The transverse-field Ising model on an 8-site fragment of the triangular lattice, at Γ = 2

With Pauli matrices on 8 sites, H = C − Γ Σ Xᵢ and C = Σ J ZᵢZⱼ over 11 bonds:
J = 1 on 1–2, 1–4, 2–3, 2–4, 2–5, 3–5, 4–5, 4–6, 6–7, 6–8, 7–8
Bound the lowest energy E₀.

Bounds are rounded outwards (lower ones down, upper ones up), and the values g(b) are rounded down before they are summed. Errors come from the printed bounds.

C is least, −5, in 24 configurations, such as {1,2,5,6} down, which frustrates 1–2, 2–5, 7–8. So −5 − 8×2 = −21 ≤ E₀ ≤ −16, the energy with every X = 1. Give each site half of its bonds' energy, of size at most ½Σ|J|. Xᵢ anticommutes with that, so E₀ ≥ −4×√(2² + 1²) − 2×√(2² + 1.5²) − 2×√(2² + 2²) ≥ −19.602. That ignores frustration. Sharing out only 0.7C, and bounding the rest by C's minimum, E₀ ≥ −0.3×5 − 4×√(2² + 0.7²) − 2×√(2² + 1.05²) − 2×√(2² + 1.4²) ≥ −19.377.

No off-diagonal element is positive, so E₀ ≥ min Hψ/ψ over configurations, for any ψ > 0 (Barta). Take ψ = r^(C/2) with r = 0.812. If flipping site i raises C by 2bᵢ, then Hψ/ψ = Σ g(bᵢ) with g(b) = −b/2 − 2×0.812ᵇ, which is at least −2.87 at b = 4, −2.571 at 3, −2.319 at 2, −2.124 at 1, −2 at 0, −1.964 at −1, −2.034 at −2, −2.236 at −3, −2.601 at −4. The worst configuration at each value of C:
C | configurations | down spins of the worst | Hψ/ψ
−5 | 24 | {1,2,5,6} | g(4) + g(3) + g(2) + g(1) + 4g(0) ≥ −17.884
−3 | 54 | {2,6} | g(4) + g(3) + 5g(0) + g(−1) ≥ −17.405
−1 | 62 | {1,2,3,5,6} | g(4) + g(3) + 3g(0) + g(−1) + 2g(−2) ≥ −17.473
1 | 54 | {1,5} | g(3) + g(2) + 3g(0) + 2g(−2) + g(−3) ≥ −17.194
3 | 30 | {3,7} | 2g(2) + g(0) + 2g(−1) + 2g(−2) + g(−4) ≥ −17.235
5 | 18 | {6} | g(3) + 2g(0) + 3g(−2) + g(−3) + g(−4) ≥ −17.51
7 | 10 | {7} | g(2) + g(0) + g(−1) + 2g(−2) + g(−3) + 2g(−4) ≥ −17.789
9 | 2 | {1…5} | g(−1) + 5g(−2) + g(−3) + g(−4) ≥ −16.971
11 | 2 | {} | 4g(−2) + 2g(−3) + 2g(−4) ≥ −17.81
So Barta's bound is E₀ ≥ −17.884.

The eigenvector certifies −17.10559 ≤ E₀ ≤ −17.10558. It has mean X ≈ 0.94, and weight ≈ 0.26 on the 24 minima of C. Optimized Barta and Rayleigh bounds, with sizes counted after symmetry, and errors from that upper end relative to the 1.10558 that it gains below −16:
  log ψ ∝ C (1 parameter): −17.874 (70%) and −17.088 (1.6%)
  a weight per bond (10 parameters): −17.606 (45%) and −17.093 (1.1%)
  + ZᵢZⱼ at distance 2 (17 parameters): −17.230 (11%) and −17.10502 (0.051%)
  + all ZᵢZⱼ (22 parameters): −17.175 (6.3%) and −17.10537 (0.019%)
  + any function of each bᵢ (28 parameters): −17.124 (1.7%) and −17.10556 (<0.01%)
Minimizing ⟨H⟩ subject only to ⟨O†O⟩ ≥ 0 needs no enumeration. It gives −17.154 (4.4%; 73 moments) with O spanned by 1 and single Paulis, −17.154 (4.4%; 149 moments) with bond ZZ too and −17.10578 (0.018%; 769 moments, 0.4 s) with all bond strings.

The two simple lower bounds at other fields, each retuned, with wC shared out among the sites and the rest bounded by C's minimum:
Γ | w | anticommutation ≥ | r | Barta ≥ | E₀ ≤
0.25 | 0.1 | −6.81 | 0.5 | −6.24 | −5.86
1 | 0.35 | −12.19 | 0.707 | −10.82 | −9.90
3 | 1 | −26.57 | 0.862 | −25.40 | −24.78
10 | 1 | −80.82 | 0.9527 | −80.49 | −80.26